Ground-state energy in 16 dimensions of matter with the Gaussian core exp(−2r²)

Identical classical particles lie in 16 dimensions at mean density 1, with the pair energy v(r) = exp(−2r²). Bound e₀, the infimum of the energy per particle e over all periodic configurations, with any cell and any number of particles in it.

Bounds are rounded outwards (lower ones down, upper ones up). Gaps come from the printed bounds.

Write v = s + w with s ≥ 0 and ŵ ≥ 0. This Gaussian has v̂(0) = (π/2)⁸ = 37.06, more than v(0) = 1, so take w = v and s = 0. Poisson summation gives
e = b + ½ Σ n s(r) + ½ Σ m ŵ(k),
where n is the mean number of partners at distance r, m ≥ 0 is the Bragg intensity at |k| > 0 (1 for each reciprocal vector of a lattice), and transforms use exp(−2πik·x). Both sums are nonnegative, as in Onsager's argument, so e₀ ≥ b = [ŵ(0) − w(0)]/2 ≈ (37.064574 − 1)/2, which rounds down to 18.032287.

Crystals, with the nonzero sum taken over all shells and its tail bounded:
crystal | first two r (n) | first two k (m) | ½ Σ m ŵ | e, at most
Barnes–Wall | 1.682 (4320), 2.06 (61440) | 1.682 (4320), 2.06 (61440) | 0.0704 | 18.1027
D₁₆⁺ | 1.414 (480), 2 (61920) | 1.414 (480), 2 (61920) | 0.4632 | 18.4955
D₁₆* | 1.044 (32), 1.477 (480) | 1.354 (480), 1.915 (29152) | 1.05122 | 19.0836
D₁₆ | 1.354 (480), 1.915 (29152) | 1.044 (32), 1.477 (480) | 2.9259 | 20.9582
ℤ¹⁶ | 1 (32), 1.414 (480) | 1 (32), 1.414 (480) | 4.7575 | 22.7898

The sums can't both be small. For any radial Schwartz function g, Σ n g(r) − Σ m ĝ(k) = ĝ(0) − g(0), so g ≤ s and ĝ ≥ −ŵ give Cohn and Kumar's bound e₀ ≥ b + [ĝ(0) − g(0)]/2. One shell, the same in r and k, satisfies this identity for every cubic in x = πr² times e⁻ˣ if x² − 15x + 45 = 0 and n = m = eˣ/((1/4)x − 1). The larger root is x = 10.85, so r = 1.8588 and n = 30199. A cubic can thus gain at most (30199/2)(0 + 1.460×10⁻⁶), which rounds up to 0.0221. With x = πr² and y = πk², the transform takes x, x², x³ times e⁻ˣ to 8 − y, 72 − 18y + y², 720 − 270y + 30y² − y³ times e⁻ʸ. So
g = (−0.0851 − 0.0219x + 0.00611x² − 0.000315x³) e⁻ˣ has
ĝ = (−0.04718 − 0.00303y − 0.00334y² + 0.000315y³) e⁻ʸ.
Interval arithmetic proves both inequalities for this pair, which gains 0.01896: e₀ ≥ 18.051.

Optimized polynomials, verified in the same way. Gaps are relative to the correlation energy, 0.4296, by which the upper bound undercuts the 18.5323 of uncorrelated particles. The shells (uncertified) are the first with a weight over 0.001 in the relaxed optimum, the cheapest n, m ≥ 0 that obey Poisson's formula to that degree. No configuration need have them.
degree | r (n) | k (m) | lower bound | gap | seconds
3 | 1.859 (3.02×10⁴) | 1.859 (3.02×10⁴) | 18.0543 | 11% | 0.05
7 | 1.778 (1.29×10⁴), 2.38 (1.06×10⁶) | 1.778 (1.29×10⁴), 2.381 (1.06×10⁶) | 18.0724 | 7.1% | 0.06
11 | 1.753 (9825), 2.288 (4.75×10⁵) | 1.753 (9825), 2.288 (4.75×10⁵) | 18.0796 | 5.4% | 0.08
19 | 1.741 (8620), 2.243 (3.16×10⁵) | 1.741 (8620), 2.243 (3.16×10⁵) | 18.0830 | 4.6% | 0.1
31 | 1.739 (8437), 2.235 (292674) | 1.739 (8437), 2.235 (292674) | 18.0833 | 4.5% | 0.2
So 18.0833 ≤ e₀ ≤ 18.1027.

On the Barnes–Wall crystal, the slack n (s − g)/2 or m (ŵ + ĝ)/2 of the last g is shared as 9.3% at r = 1.682, 19.3% at r = 2.06, 5.9% at r = 2.378, 25.8% at k = 1.682, 29.2% at k = 2.06, 7.2% at k = 2.378 and 3.3% farther out.